Anticommuting sets for the XY model in a field on an infinite stub chain

Each site has a spin ½ with Pauli matrices X, Y, Z, and a string is a product of these. H is the sum of h over all shifts of the site numbers by multiples of 3. Enclose the ground-state energy per cell, e₀, for
  (a) h = −X₁X₂ − X₁X₃ − X₃X₄ + 2Y₁Y₂ + 2Y₁Y₃ + 2Y₃Y₄ − X₁ − X₂ − X₃
  (b) h = −X₁X₂ − X₁X₃ − 2X₃X₄ − Y₁Y₂ − Y₁Y₃ + 2Y₃Y₄ − 3Z₁ − 3Z₂ − 3Z₃
  (c) h = X₁X₂ + X₁X₃ + X₃X₄ − Y₁Y₂ − Y₁Y₃ − Y₃Y₄ − 2Z₁ − 2Z₂ − 2Z₃

Bounds are rounded outwards (lower ones down, upper ones up). Percentages come from the rounded numbers as printed.

(a) Giving each term its own lowest eigenvalue, e₀ ≥ −12. After averaging the state over shifts, a string and its shifts have the same mean. These terms anticommute:
  X₁X₂ with Y₁Y₃
  X₁X₃ with Y₁Y₂, Y₃Y₄
  X₃X₄ with Y₁Y₃, Y₄Y₅, Y₄Y₆
  Y₁Y₂ with X₁, X₂
  Y₁Y₃ with X₁, X₃
  Y₃Y₄ with X₃, X₄X₅, X₄X₆, X₄
A sum Σ aP of mutually anticommuting strings squares to Σ a², so it is at least −√(Σ a²). Splitting the terms into such groups,
  −X₁X₂ + 2Y₁Y₃ ≥ −√(1 + 4) = −√5
  2Y₁Y₂ − X₁X₃ ≥ −√(4 + 1) = −√5
  −X₃ + 2Y₃Y₄ ≥ −√(1 + 4) = −√5
  −X₁ − X₂ − X₃X₄ ≥ −3 (term by term)
and e₀ ≥ −3 − 3√5 ≥ −9.7083.

Putting a = ⟨P⟩ gives Σ⟨P⟩² ≤ 1 on any such set. These inequalities can be added with weights, even where the sets overlap. The weighted sets
  1 × {Y₁Y₂, X₁}
  1 × {Y₁Y₂, X₂}
  1 × {X₁X₂, Y₁Y₃}
  1 × {X₃X₄, Y₁Y₃}
  1 × {X₁X₃, Y₃Y₄}
  1 × {Y₃Y₄, X₃}
add up to ⟨X₁X₂⟩² + ⟨X₁X₃⟩² + ⟨X₃X₄⟩² + 2⟨Y₁Y₂⟩² + 2⟨Y₁Y₃⟩² + 2⟨Y₃Y₄⟩² + ⟨X₁⟩² + ⟨X₂⟩² + ⟨X₃⟩² ≤ 6. By Cauchy–Schwarz, with each squared coupling divided by its coefficient in that sum,
  ⟨h⟩² ≤ 6·(1 + 1 + 1 + 4/2 + 4/2 + 4/2 + 1 + 1 + 1) = 72,
so e₀ ≥ −6√2 ≥ −8.4853.

For an upper bound, start from the state with X₁ = X₂ = X₃ = 1, repeated every three sites. With c = cos θ and s = sin θ, U = exp(iθG/2) has U†PU = cP + i·sPG if P anticommutes with G. Apply U, with all its repeats, in turn for
  G = Z₁Y₂, c₁ = 15/17, s₁ = 8/17
  G = Y₁Z₃, c₂ = 12/13, s₂ = 5/13
  G = Z₃Y₄, c₃ = 12/13, s₃ = 5/13
Only products of the fixed strings have nonzero means in the starting state, so ⟨X₁X₂⟩ = ⟨X₃⟩ = c₂c₃ = 144/169, ⟨X₁X₃⟩ = c₁c₃² = 2160/2873, ⟨X₃X₄⟩ = c₁c₂² = 2160/2873, ⟨Y₁Y₂⟩ = −s₁ = −8/17, ⟨Y₁Y₃⟩ = −s₂c₃ = −60/169, ⟨Y₃Y₄⟩ = −c₂s₃ = −60/169, ⟨X₁⟩ = c₁c₂c₃ = 2160/2873, ⟨X₂⟩ = c₁ = 15/17. This gives ⟨h⟩ = −144/169 − 2160/2873 − 2160/2873 + 2·(−8/17) + 2·(−60/169) + 2·(−60/169) − 2160/2873 − 15/17 − 144/169 ≤ −7.2032.

Hence −8.4853 ≤ e₀ ≤ −7.2032, a gap of 18% of the trial energy's depth below the spectrum's mean (at 0). A ring of 12 sites gives −7.430 (uncertified).

(b) Term by term, e₀ ≥ −17. These terms anticommute:
  X₁X₂ with Y₁Y₃, Z₁, Z₂
  X₁X₃ with Y₁Y₂, Y₃Y₄, Z₁, Z₃
  X₃X₄ with Y₁Y₃, Z₃, Y₄Y₅, Y₄Y₆, Z₄
  Y₁Y₂ with Z₁, Z₂
  Y₁Y₃ with Z₁, Z₃
  Y₃Y₄ with Z₃, X₄X₅, X₄X₆, Z₄
Grouping the terms,
  −3Z₂ − Y₁Y₂ ≥ −√(9 + 1) = −√10
  −X₁X₃ − 3Z₃ + 2Y₃Y₄ ≥ −√(1 + 9 + 4) = −√14
  −2X₃X₄ − 3Z₄ − Y₄Y₆ ≥ −√(4 + 9 + 1) = −√14
  −X₁X₂ ≥ −1
and e₀ ≥ −1 − √10 − 2√14 ≥ −11.6456.

The weighted sets
  3 × {X₁X₂, Z₂}
  3 × {Y₁Y₂, Z₂}
  5 × {X₃X₄, Y₁Y₃, Z₃}
  2 × {X₁X₃, Y₃Y₄, Z₃}
  2 × {Y₃Y₄, X₄X₅, Z₄}
  2 × {X₃X₄, Y₄Y₅, Z₄}
  3 × {Y₃Y₄, X₄X₆, Z₄}
add up to 5⟨X₁X₂⟩² + 5⟨X₁X₃⟩² + 7⟨X₃X₄⟩² + 5⟨Y₁Y₂⟩² + 5⟨Y₁Y₃⟩² + 7⟨Y₃Y₄⟩² + 7⟨Z₁⟩² + 6⟨Z₂⟩² + 7⟨Z₃⟩² ≤ 20. By Cauchy–Schwarz,
  ⟨h⟩² ≤ 20·(1/5 + 1/5 + 4/7 + 1/5 + 1/5 + 4/7 + 9/7 + 9/6 + 9/7) = 842/7,
so e₀ ≥ −10.9675.

For an upper bound, take the state (unnormalized, with Z = 1 on ↑), repeated every three sites:
  3|↑↑↑⟩ + |↓↓↑⟩ on sites 3, 4 and 5, with ⟨X₃⟩ = ⟨Y₃⟩ = ⟨X₄⟩ = ⟨Y₄⟩ = ⟨X₄X₅⟩ = ⟨Y₄Y₅⟩ = 0, ⟨Z₃⟩ = ⟨Z₄⟩ = 4/5, ⟨Z₅⟩ = 1, ⟨X₃X₄⟩ = 3/5, ⟨Y₃Y₄⟩ = −3/5
A term's mean is the product of its parts' means in the blocks. This gives ⟨h⟩ = −2·(3/5) + 2·(−3/5) − 3·(4/5) − 3 − 3·(4/5) = −51/5 = −10.2.

Hence −10.9675 ≤ e₀ ≤ −10.2, a gap of 7.5% of the trial energy's depth below the spectrum's mean (at 0). A ring of 12 sites gives −10.287.

(c) Term by term, e₀ ≥ −12. Grouping the terms,
  −2Z₁ + X₁X₂ − Y₁Y₃ ≥ −√(4 + 1 + 1) = −√6
  −2Z₂ − Y₁Y₂ ≥ −√(4 + 1) = −√5
  X₁X₃ − 2Z₃ − Y₃Y₄ ≥ −√(1 + 4 + 1) = −√6
  X₃X₄ ≥ −1
and e₀ ≥ −1 − √5 − 2√6 ≥ −8.1351.

The weighted sets
  2 × {X₁X₂, Z₂}
  2 × {Y₁Y₂, Z₂}
  2 × {X₁X₃, Y₁Y₂, Z₁}
  4 × {X₃X₄, Y₁Y₃, Z₃}
  1 × {X₁X₃, Y₃Y₄, Z₃}
  2 × {Y₃Y₄, X₄X₅, Z₄}
  1 × {Y₃Y₄, X₄X₆, Z₄}
add up to 4⟨X₁X₂⟩² + 4⟨X₁X₃⟩² + 4⟨X₃X₄⟩² + 4⟨Y₁Y₂⟩² + 4⟨Y₁Y₃⟩² + 4⟨Y₃Y₄⟩² + 5⟨Z₁⟩² + 4⟨Z₂⟩² + 5⟨Z₃⟩² ≤ 14. By Cauchy–Schwarz,
  ⟨h⟩² ≤ 14·(1/4 + 1/4 + 1/4 + 1/4 + 1/4 + 1/4 + 4/5 + 4/4 + 4/5) = 287/5,
so e₀ ≥ −7.5763.

For an upper bound, start from the state with Z₁ = Z₂ = Z₃ = 1, repeated every three sites. Apply U, with all its repeats, in turn for
  G = Y₁X₂, c₁ = 15/17, s₁ = 8/17
  G = Y₁X₃, c₂ = 12/13, s₂ = 5/13
  G = X₃Y₄, c₃ = 12/13, s₃ = 5/13
Then ⟨X₁X₂⟩ = −s₁c₂c₃ = −1152/2873, ⟨X₁X₃⟩ = −c₁s₂c₃ = −900/2873, ⟨X₃X₄⟩ = −c₁c₂s₃ = −900/2873, ⟨Y₁Y₂⟩ = s₁ = 8/17, ⟨Y₁Y₃⟩ = s₂c₃ = 60/169, ⟨Y₃Y₄⟩ = c₂s₃ = 60/169, ⟨Z₁⟩ = c₁c₂c₃ = 2160/2873, ⟨Z₂⟩ = c₁ = 15/17, ⟨Z₃⟩ = c₂c₃ = 144/169. This gives ⟨h⟩ = −1152/2873 − 900/2873 − 900/2873 − 8/17 − 60/169 − 60/169 − 2·(2160/2873) − 2·(15/17) − 2·(144/169) ≤ −7.1806.

Hence −7.5763 ≤ e₀ ≤ −7.1806, a gap of 5.5% of the trial energy's depth below the spectrum's mean (at 0). A ring of 12 sites gives −7.264.